Anticommutation bounds for the XYZ model on an 11-site fragment of the kagome lattice

With Pauli matrices X, Y, Z on 11 sites, H is the sum of
XᵢXⱼ + 2YᵢYⱼ − 4ZᵢZⱼ on i–j = 1–2, 2–3, 2–4, 3–4, 4–5, 5–7, 5–8, 6–7, 6–10, 7–8, 7–10, 8–9, 8–11, 9–11
Bound its lowest eigenvalue E₀.

Bounds, including those on the stars' eigenvalues, are rounded outwards (lower ones down, upper ones up). Percentages come from the printed bounds.

The 42 terms alone give E₀ ≥ −14×1 − 14×2 − 14×4 = −98. If strings P anticommute in pairs, (Σ cP)² = Σ c². Split H into such groups, and add up their minima:
  X₁X₂ + 2Y₂Y₃ ≥ −√5
  2Y₁Y₂ − 4Z₂Z₃ ≥ −√20
  −4Z₁Z₂ + X₂X₃ ≥ −√17
  X₂X₄ + 2Y₃Y₄ − 4Z₄Z₅ ≥ −√21
  2Y₂Y₄ − 4Z₃Z₄ + X₄X₅ ≥ −√21
  −4Z₂Z₄ + X₃X₄ + 2Y₄Y₅ ≥ −√21
  X₅X₇ + 2Y₅Y₈ − 4Z₇Z₈ ≥ −√21
  2Y₅Y₇ − 4Z₅Z₈ + X₇X₈ ≥ −√21
  −4Z₅Z₇ + X₅X₈ + 2Y₇Y₈ ≥ −√21
  X₆X₇ − 4Z₆Z₁₀ + 2Y₇Y₁₀ ≥ −√21
  2Y₆Y₇ + X₆X₁₀ − 4Z₇Z₁₀ ≥ −√21
  −4Z₆Z₇ + 2Y₆Y₁₀ + X₇X₁₀ ≥ −√21
  X₈X₉ + 2Y₈Y₁₁ − 4Z₉Z₁₁ ≥ −√21
  2Y₈Y₉ − 4Z₈Z₁₁ + X₉X₁₁ ≥ −√21
  −4Z₈Z₉ + X₈X₁₁ + 2Y₉Y₁₁ ≥ −√21
So E₀ ≥ −√5 − √20 − √17 − 12×√21 ≥ −65.823.

Halving some terms between two groups does better:
  X₁X₂ + Y₂Y₃ − 2Z₂Z₄ ≥ −√6
  2Y₁Y₂ − 4Z₂Z₃ + 0.5X₂X₄ ≥ −4.5
  −4Z₁Z₂ + X₂X₃ + 2Y₂Y₄ ≥ −√21
  Y₂Y₃ − 2Z₂Z₄ + X₃X₄ ≥ −√6
  0.5X₂X₄ + 2Y₃Y₄ − 4Z₄Z₅ ≥ −4.5
  −4Z₃Z₄ + 2Y₄Y₅ ≥ −√20
  X₄X₅ + 2Y₅Y₇ − 4Z₅Z₈ ≥ −√21
  X₅X₇ + 2Y₅Y₈ − 4Z₇Z₈ ≥ −√21
  −4Z₅Z₇ + X₅X₈ + 2Y₇Y₈ ≥ −√21
  X₆X₇ − 4Z₆Z₁₀ + 2Y₇Y₁₀ ≥ −√21
  2Y₆Y₇ + X₆X₁₀ − 4Z₇Z₁₀ ≥ −√21
  −4Z₆Z₇ + 2Y₆Y₁₀ + X₇X₁₀ ≥ −√21
  X₇X₈ − 2Z₈Z₉ + Y₈Y₁₁ ≥ −√6
  X₈X₉ − 4Z₈Z₁₁ + 2Y₉Y₁₁ ≥ −√21
  2Y₈Y₉ + X₈X₁₁ − 4Z₉Z₁₁ ≥ −√21
  −2Z₈Z₉ + Y₈Y₁₁ + X₉X₁₁ ≥ −√6
So E₀ ≥ −4×√6 − 2×4.5 − 9×√21 − √20 ≥ −64.514.

Or split H into stars, each with half of each of one site's bonds. Their lowest eigenvalues are at least −2.501 for {1}, −6.146 for {2,4,5}, −4.14 for {3,6,9,10,11} and −8.097 for {7,8}, so E₀ ≥ −57.833.

From above, take a stabilizer state with Z₁Z₂ = Z₂Z₃ = Z₂Z₄ = Z₄Z₅ = Z₅Z₇ = Z₅Z₈ = Z₆Z₇ = Z₆Z₁₀ = Z₈Z₉ = Z₈Z₁₁ = +1. Then Z₃Z₄ = Z₂Z₃·Z₂Z₄ = +1, Z₇Z₈ = Z₅Z₇·Z₅Z₈ = +1, Z₇Z₁₀ = Z₆Z₇·Z₆Z₁₀ = +1 and Z₉Z₁₁ = Z₈Z₉·Z₈Z₁₁ = +1. The other 28 terms average 0, as each anticommutes with one of these (X₁X₂ with Z₂Z₃, Y₁Y₂ with Z₂Z₃, X₂X₃ with Z₁Z₂, Y₂Y₃ with Z₁Z₂, X₂X₄ with Z₁Z₂, Y₂Y₄ with Z₁Z₂, X₃X₄ with Z₂Z₃, Y₃Y₄ with Z₂Z₃, …). So E₀ ≤ −14×4 = −56.

A Lanczos vector on 2048 states certifies E₀ ≤ −56.46187. Relative to that upper bound, the groups are 14% off, the stars 2.4% and the stabilizer state 0.82%. A moment bound minimizes ⟨H⟩ requiring only ⟨O†O⟩ ≥ 0, for O in the span of 1 and:
  the 33 single Paulis (75 moments after symmetry): E₀ ≥ −80.001, 42% off
  the 42 terms, knowing only which anticommute (Lovász): E₀ ≥ −64.373, 14% off
  the terms, with their true products (303 moments, 0.1 s): E₀ ≥ −56.645, 0.32% off
  + all strings on a site or bond (582 moments, 0.3 s): E₀ ≥ −56.559, 0.17% off
  + products of touching terms (1620 moments, 6 s): E₀ ≥ −56.4621, <0.001% off

Uncertified means of each type of term:
term | Lovász | last relaxation | a ground state
XX | −0.242 | 0.067 | 0.067
YY | −0.438 | −0.065 | −0.065
ZZ | 0.870 | 0.993 | 0.993